The magnetization curve of a spin-(1, ½) Heisenberg strip with two sites, one hexagon and two heptagons per cell

Each cell n ∈ ℤ has spins aₙ and bₙ of lengths 1 and ½ (ħ = 1), and

H = H₀ − h Sᶻ_total, with H₀ = Σₙ [aₙ·bₙ₊₁ + bₙ·aₙ₊₂ + aₙ·aₙ₊₂].

Bound M, the ground state's Sᶻ per cell, for h ≥ 0.

Bounds on energies, M and h are rounded outwards (lower ones down, upper ones up). Widths come from the printed bounds.

Let e(h) be the ground-state energy per cell. At h = 4, the translates of

K = a₁·b₂ + b₁·a₃ + a₁·a₃ − 2 aᶻ₁ − 2 aᶻ₃ − 2 bᶻ₁ − 2 bᶻ₂

add up to H. The cluster also holds a₂, which this operator leaves free but the sectors count. The lowest sectors of K begin at −4.571 for total Sᶻ = 0 (26 states), −(15 + √17)/4 ≈ −4.781 for 1 (22), −(15 + √17)/4 ≈ −4.781 for 2 (13) and −(15 + √17)/4 ≈ −4.781 for 3 (5). So e(4) ≥ −4.781.

Below, L ≤ e comes in the same way from clusters of up to nine spins, with optimized weights. These are separate certificates, which are not printed, and L(4) = −4.482 improves on the bound from K. A matrix-product state with ⟨H₀⟩ ≤ ε and magnetization m (both rounded safely) gives e ≤ U = ε − hm, rounded up. Reversing all spins shows that M ≥ 0 for h > 0. A ground state at h is a trial state at h′, so (h′ − h)M ≤ U(h) − L(h′), and the best h′ on each side gives the last column. A cluster certificate proves M = 1.5 for h > 5.348.

h | ε | m | U | L | proved M
0 | −2.274 | 0 | −2.274 | −2.611 | within ±0.40
0.5 | −2.2556 | 0.0719 | −2.2915 | −2.642 | 0 to 0.51
1 | −2.1124 | 0.25 | −2.3624 | −2.726 | 0 to 0.64
1.5 | −1.879 | 0.4281 | −2.5211 | −2.86 | 0 to 0.75
2 | −1.673 | 0.5459 | −2.7648 | −3.055 | 0.08 to 0.86
2.5 | −1.3959 | 0.669 | −3.0684 | −3.31 | 0.22 to 0.95
3 | −1.0553 | 0.7928 | −3.4337 | −3.641 | 0.38 to 1.05
3.5 | −0.6403 | 0.9204 | −3.8617 | −4.041 | 0.55 to 1.16
4 | −0.1477 | 1.0518 | −4.3549 | −4.482 | 0.71 to 1.25
4.5 | 0.4028 | 1.1813 | −4.913 | −5.023 | 0.87 to 1.34
5 | 1.0583 | 1.3191 | −5.5372 | −5.6 | 1.05 to 1.43
5.5 | 2 | 1.5 | −6.25 | −6.25 | 1.5

The trial magnetization rises at every step of this grid until it saturates.

At h = 2.5, the rows 1 and 4 give (−2.726 + 3.0684)/1.5 ≤ M ≤ (−3.0684 + 4.482)/1.5. That interval depends on the cluster (a run of sites in the order a₁, b₁, a₂, …) as follows.

best of up to three clusters of each length, by the sum of both L | L(1) | L(4) | M(2.5) | width, as a part of saturation | time
a₁…a₃ | −3.415 | −4.781 | 0 to 1.15 | 77% | 0.06 s
a₁…b₃ | −3.415 | −4.781 | 0 to 1.15 | 77% | 0.1 s
a₁…a₄ | −3.139 | −4.688 | 0 to 1.08 | 72% | 0.2 s
a₁…b₄ | −3.069 | −4.677 | 0 to 1.08 | 72% | 0.6 s
first table (up to 9 spins) | −2.726 | −4.482 | 0.22 to 0.95 | 49% | 2 s

The rounded table can't prove an exactly flat plateau, but it limits how wide one can be. A state of magnetization M has ⟨H₀⟩ ≥ L + hM for every row of the first table. To be a ground state it must lie at or below every trial energy, which is possible only between the fields listed here for chosen values of M.

M | ⟨H₀⟩ ≥ | lowest h | highest h
0 | −2.611 | 0 | (−1.879 + 2.611)/0.4281 ≤ 1.71
1/2 | −2.055 | (−2.055 + 2.2556)/(0.5 − 0.0719) ≥ 0.46 | (−0.6403 + 2.055)/(0.9204 − 0.5) ≤ 3.37
1 | −0.482 | (−0.482 + 1.0553)/(1 − 0.7928) ≥ 2.76 | (1.0583 + 0.482)/(1.3191 − 1) ≤ 4.83